The equation of state of the spinless t–V model on the stub chain

Spinless fermions move on an infinite one-dimensional lattice with sites A, B and C in each cell. Each cell's bonds, with the far end's cell offset in brackets, are of two types:
  α (backbone): A–B, B–A(1), with t = 1
  β (stubs): A–C, with t = 2
Coordination numbers are 3 for A, 2 for B, and 1 for C.

  H = Σ_bonds [−t T_ij + V n_i n_j],

with T_ij = c†_i c_j + h.c. and n_i = c†_i c_i. Here V = −0.5. Let e(n) be the ground-state energy per site at n fermions per site. What do bounds on it prove about the chemical potential, the charge gap at n = 2/3 and phase separation?

Bounds are rounded outwards (lower ones down, upper ones up), the lines' intercepts down and trial values Φ up. Percentages come from the printed numbers.

Lower bounds come from Anderson's argument. In a symmetry-averaged state equivalent terms have equal means, so one cell of H − μ Σ n_i has the same mean as any cluster operator h with the same total coefficient for each type of term. That mean is at least the lowest level of h over all particle numbers. The coefficients are optimized on the sites A0 B0 C0 A1 B1 C1, and then on B0 A1 B1 C1 A2 B2 C2 A3 B3 C3 A4 B4 C4, there with T_ij and n_i n_j allowed on further pairs, in 5 s a point. Sites are named by position, so B1 is site B of cell 1. Upper bounds are from matrix-product states of bond dimension up to 56. The gap between the two is given relative to the energy that the upper bound gains over uncorrelated sites, filled at random.

At n = 2/3, with sites numbered from 1 as listed, the coefficients on six sites, at μ = −0.276, round to
  h = −0.164 T_12 − 0.981 T_24 − 0.855 T_45 − 0.035 T_13 − 1.965 T_46 − 0.197 n_1 n_2 − 0.402 n_2 n_4 − 0.401 n_4 n_5 − 0.074 n_1 n_3 − 0.426 n_4 n_6 + 0.15 n_1 + 0.126 n_4 + 0.047 n_2 + 0.229 n_5 + 0.04 n_3 + 0.236 n_6.
With 0, 1, 2, … fermions the lowest levels are about 0.00, −2.20, −2.397, −2.398, −2.397, −2.397, −0.67. The proved minimum gives e ≥ [−2.3977 − 0.276 × 2]/3 ≥ −0.9833. A separate certificate, not shown, has less rounded coefficients, and its own minimum over all particle numbers gives −0.9831.

The table's other lower bounds, including all those on 13 sites, come from separate certificates that are not shown. Unless stated otherwise, what follows uses the better lower bound in each row. Each certificate holds at every density, as a line of slope μ below e(n).
n | lower bound, 6 sites | lower bound, 13 sites | upper bound | uncorrelated sites | gap | the better bound's line
1/9 | −0.3143 | −0.3098 | −0.3077 | −0.0062 | 0.70% | −0.0134 − 2.668n
1/6 | −0.4715 | −0.4545 | −0.4510 | −0.0139 | 0.80% | −0.0447 − 2.459n
1/3 | −0.8320 | −0.8249 | −0.8248 | −0.0556 | 0.013% | −0.6406 − 0.553n
4/9 | −0.8884 | −0.8815 | −0.8809 | −0.0988 | 0.077% | −0.666 − 0.485n
1/2 | −0.9153 | −0.9075 | −0.9070 | −0.1250 | 0.064% | −0.679 − 0.457n
2/3 | −0.9831 | −0.9797 | −0.9796 | −0.2222 | 0.013% | −0.8331 − 0.22n
7/9 | −0.8604 | −0.8506 | −0.8483 | −0.3025 | 0.42% | −1.8548 + 1.291n
5/6 | −0.7904 | −0.7754 | −0.7723 | −0.3472 | 0.73% | −1.9554 + 1.416n
8/9 | −0.6937 | −0.6897 | −0.6878 | −0.3951 | 0.65% | −2.1111 + 1.599n
Exactly, e(0) = 0 and e(1) = −0.5.

Since e is convex, its slopes on either side of n lie between those of any chords to a lower and a higher density. The best chords give:
  n = 1/9: μ ≥ (−0.3098 − 0)/(1/9) ≥ −2.79 and μ ≤ (−0.4510 + 0.3098)/(1/18) ≤ −2.54
  n = 1/6: μ ≥ (−0.4545 + 0.3077)/(1/18) ≥ −2.65 and μ ≤ (−0.8248 + 0.4545)/(1/6) ≤ −2.22
  n = 1/3: μ ≥ (−0.8249 + 0.4510)/(1/6) ≥ −2.25 and μ ≤ (−0.8809 + 0.8249)/(1/9) ≤ −0.50
  n = 4/9: μ ≥ (−0.8815 + 0.8248)/(1/9) ≥ −0.52 and μ ≤ (−0.9070 + 0.8815)/(1/18) ≤ −0.45
  n = 1/2: μ ≥ (−0.9075 + 0.8809)/(1/18) ≥ −0.48 and μ ≤ (−0.9796 + 0.9075)/(1/6) ≤ −0.43
  n = 2/3: μ ≥ (−0.9797 + 0.9070)/(1/6) ≥ −0.44 and μ ≤ (−0.8483 + 0.9797)/(1/9) ≤ 1.19
  n = 7/9: μ ≥ (−0.8506 + 0.9796)/(1/9) ≥ 1.16 and μ ≤ (−0.7723 + 0.8506)/(1/18) ≤ 1.41
  n = 5/6: μ ≥ (−0.7754 + 0.8483)/(1/18) ≥ 1.31 and μ ≤ (−0.6878 + 0.7754)/(1/18) ≤ 1.58
  n = 8/9: μ ≥ (−0.6897 + 0.7723)/(1/18) ≥ 1.48 and μ ≤ (−0.5 + 0.6897)/(1/9) ≤ 1.71
The charge gap at n = 2/3, the jump of the slope, is at most 1.19 + 0.44 = 1.63. Chords cannot show that it is positive.

If two densities coexist, e is linear between them. That rules out these pairs, and any that enclose them:
  0 and 1/6: mixed with weights 1/3 and 2/3, they have energy at least −0.3030, but e(1/9) ≤ −0.3077;
  1/9 and 1/3: mixed with weights 3/4 and 1/4, they have energy at least −0.4386, but e(1/6) ≤ −0.4510;
  1/6 and 4/9: mixed with weights 2/5 and 3/5, they have energy at least −0.7107, but e(1/3) ≤ −0.8248;
  1/3 and 1/2: mixed with weights 1/3 and 2/3, they have energy at least −0.8800, but e(4/9) ≤ −0.8809;
  4/9 and 2/3: mixed with weights 3/4 and 1/4, they have energy at least −0.9061, but e(1/2) ≤ −0.9070;
  1/2 and 7/9: mixed with weights 2/5 and 3/5, they have energy at least −0.8734, but e(2/3) ≤ −0.9796;
  2/3 and 5/6: mixed with weights 1/3 and 2/3, they have energy at least −0.8435, but e(7/9) ≤ −0.8483;
  7/9 and 8/9: mixed with weights 1/2 and 1/2, they have energy at least −0.7702, but e(5/6) ≤ −0.7723;
  5/6 and 1: mixed with weights 2/3 and 1/3, they have energy at least −0.6836, but e(8/9) ≤ −0.6878.

At a given μ the density minimizes e − μn. A line a + sn and a trial value Φ of e − μn then require a + (s − μ)n ≤ Φ.
  At μ = −2 the state with n = 1/3 reaches −0.1581, so n ≥ (−0.1581 + 0.0447)/(−2.459 + 2) ≥ 0.24 and n ≤ (−0.1581 + 0.6406)/(−0.553 + 2) ≤ 0.34.
  At μ = −1 the state with n = 1/3 reaches −0.4914, so n ≥ (−0.4914 + 0.0447)/(−2.459 + 1) ≥ 0.30 and n ≤ (−0.4914 + 0.6406)/(−0.553 + 1) ≤ 0.34.
  At μ = 0 the state with n = 2/3 reaches −0.9796, so n ≥ (−0.9796 + 0.8331)/(−0.22) ≥ 0.66 and n ≤ (−0.9796 + 1.8548)/1.291 ≤ 0.68.
  At μ = 0.5 the state with n = 2/3 reaches −1.3129, so n ≥ (−1.3129 + 0.8331)/(−0.22 − 0.5) ≥ 0.66 and n ≤ (−1.3129 + 1.8548)/(1.291 − 0.5) ≤ 0.69.